Forces and potentials from energy bounds for ¹Σ⁺ and ³Σ⁺ in BeH₂⁴⁺ (line, R = 2 bohr)

Two electrons move in the continuum around fixed nuclei: Be, H(1) and H(2) lie on a line in that order, with spacing R, where R = 2. In atomic units Ĥ = h₁ + h₂ + 1/r₁₂, with h = −∇²/2 − 4/r_Be − 1/r_H(1) − 1/r_H(2). Energies omit the nuclear repulsion, 1/2 + 4/2 + 4/4 = 3.5. The point group is C∞v, of whose rotations about the z axis only multiples of 45° are used to sort the states. In each of the sectors ¹Σ⁺ (totally symmetric) and ³Σ⁺, the levels are E₀ ≤ E₁ ≤ …, with each multiplet counted once. What does an enclosure of E₀ prove about the exact state?

Bounds are rounded outwards (lower ones and ρ down, upper ones up), and the factor 2λ + 2c − s is rounded up. Relative widths come from the printed numbers.

Certified lower bounds on the levels of h include −8.752 (1σ), −3.157 (2σ), −2.571 (3σ) and −2.246 (4σ). Their sums bound the levels of Ĥ, as the repulsion is positive. Bazley's projection, 1/r₁₂ ≥ (Q r₁₂ Q)⁻¹ with Q spanned by the pairs of 33 orbitals, restores part of it:

sector | some low configurations without repulsion | Bazley's E₀ ≥ | Bazley's E₁ ≥
¹Σ⁺ | (1σ)² −17.504, 1σ 2σ −11.909, 1σ 3σ −11.323 | −15.312 | −11.195
³Σ⁺ | 1σ 2σ −11.909, 1σ 3σ −11.323, 1σ 4σ −10.998 | −11.239 | −10.572

A normalized ψ of K correlated Gaussians has λ = ⟨Ĥ⟩ and r = (Ĥ − λ)ψ. Even with half its kinetic energy, h is certified to stay above −18.5. So with T the electrons' kinetic energy and any s > 0, Ĥ + c ≥ (T + s)/2 for c = 37 + s/2. Given ρ ≤ E₁ and μ ≥ ⟨r|(Ĥ + c)⁻¹|r⟩, the weighted Temple inequality bounds λ − E₀ by ε = μ(ρ + c)/(ρ − λ). Where Bazley's bound on E₀ is closer, ε is the distance to that. The part χ of ψ orthogonal to the exact state lies above ρ and has ⟨χ|Ĥ − E₀|χ⟩ ≤ ε, so ‖χ‖² ≤ b = ε/(ρ − λ) and ⟨χ|T|χ⟩ ≤ τ = 2ε + (2λ + 2c − s)b. By hydrogen's inequality ⟨χ|1/r|χ⟩ ≤ ‖χ‖‖∇χ‖, its 1/r₁₂ is at most √(bτ), and its Σ1/r over both electrons twice that. For an operator A ≥ 0, √⟨A⟩ obeys the triangle inequality, so the exact mean lies between the two values (√⟨ψ|A|ψ⟩ ± √⟨χ|A|χ⟩)², once the larger is divided by 1 − b. Each step is rounded outwards, with μ covering the rounding of λ, and each ± has one more unit in its last digit for the rounding of the root before it.

¹Σ⁺ has ρ = −11.195, s = 10 and c = 42. Some smaller bases give:

K | λ | μ | ε | b | τ | √(T in ψ) ± √τ | exact T
16 | −15.1573 | 0.00278 | 0.0217 | 0.00548 | 0.283 | 3.694 ± 0.533 | [9.9, 18.0]
32 | −15.15833 | 0.000151 | 0.00118 | 0.000298 | 0.0154 | 3.694 ± 0.126 | [12.7, 14.6]
64 | −15.1583900 | 7.82×10⁻⁶ | 0.0000608 | 1.54×10⁻⁵ | 0.000795 | 3.6941 ± 0.0283 | [13.43, 13.86]

At K = 128 (17 s), λ = −15.15839270 and μ = 1.06×10⁻⁶. Rounding up, ε = 0.00000824, b = 0.00000824/3.96339270 = 2.08×10⁻⁶, τ = 2·0.00000824 + 43.69·2.08×10⁻⁶ = 0.000108 and √(bτ) = 1.50×10⁻⁵.

A | mean in ψ | its root ± √(bound in χ) | exact mean | relative width
T | 13.64639 | 3.6941 ± 0.0105 | [13.56, 13.73] | 1.2%
1/r₁₂ | 2.189485 | 1.47969 ± 0.00389 | [2.177, 2.202] | 1.1%
Σ1/r_Be | 7.372120 | 2.71516 ± 0.00549 | [7.342, 7.402] | 0.81%
Σ1/r_H(1) | 1.004683 | 1.00234 ± 0.00549 | [0.993, 1.016] | 2.3%
Σ1/r_H(2) | 0.501105 | 0.70789 ± 0.00549 | [0.493, 0.509] | 3.2%

³Σ⁺ has ρ = −10.572, s = 10 and c = 42. Some smaller bases give:

K | λ | μ | ε | b | τ | √(T in ψ) ± √τ | exact T
32 | −11.2316 | 0.00374 | 0.0074 | 0.0113 | 0.598 | 3.023 ± 0.775 | [5.0, 14.6]
64 | −11.2333 | 0.000335 | 0.0057 | 0.00862 | 0.456 | 3.023 ± 0.677 | [5.5, 13.9]
128 | −11.23346 | 3.31×10⁻⁵ | 0.00158 | 0.00239 | 0.127 | 3.023 ± 0.358 | [7.1, 11.5]

At K = 256 (50 s), λ = −11.233478 and μ = 4.70×10⁻⁶. Rounding up, ε = 0.000224, b = 0.000224/0.661478 = 0.000339, τ = 2·0.000224 + 51.54·0.000339 = 0.0180 and √(bτ) = 0.00248.

A | mean in ψ | its root ± √(bound in χ) | exact mean | relative width
T | 9.1380 | 3.023 ± 0.136 | [8.3, 10.0] | 19%
1/r₁₂ | 0.60853 | 0.7801 ± 0.0499 | [0.53, 0.69] | 26%
Σ1/r_Be | 4.66339 | 2.1595 ± 0.0706 | [4.36, 4.98] | 13%
Σ1/r_H(1) | 1.64708 | 1.2834 ± 0.0706 | [1.47, 1.84] | 22%
Σ1/r_H(2) | 0.67936 | 0.8242 ± 0.0706 | [0.56, 0.81] | 37%

The total energy E is E₀ ∈ [λ − ε, λ] plus the centres' own 3.5. The virial theorem gives the force on a uniform stretch, −R dE/dR = E + ⟨T⟩:

state | E | E + ⟨T⟩ | dE/dR | the frame tends to
¹Σ⁺ | [−11.6585, −11.6583] | [1.9015, 2.0717] | [−1.036, −0.950] | expand
³Σ⁺ | [−7.7338, −7.7334] | [0.5662, 2.2666] | [−1.14, −0.28] | expand

The exact means are ordered as follows.
T: ³Σ⁺ < ¹Σ⁺
1/r₁₂: ³Σ⁺ < ¹Σ⁺
Σ1/r_Be: ³Σ⁺ < ¹Σ⁺
Σ1/r_H(1): ¹Σ⁺ < ³Σ⁺
Σ1/r_H(2): ¹Σ⁺ < ³Σ⁺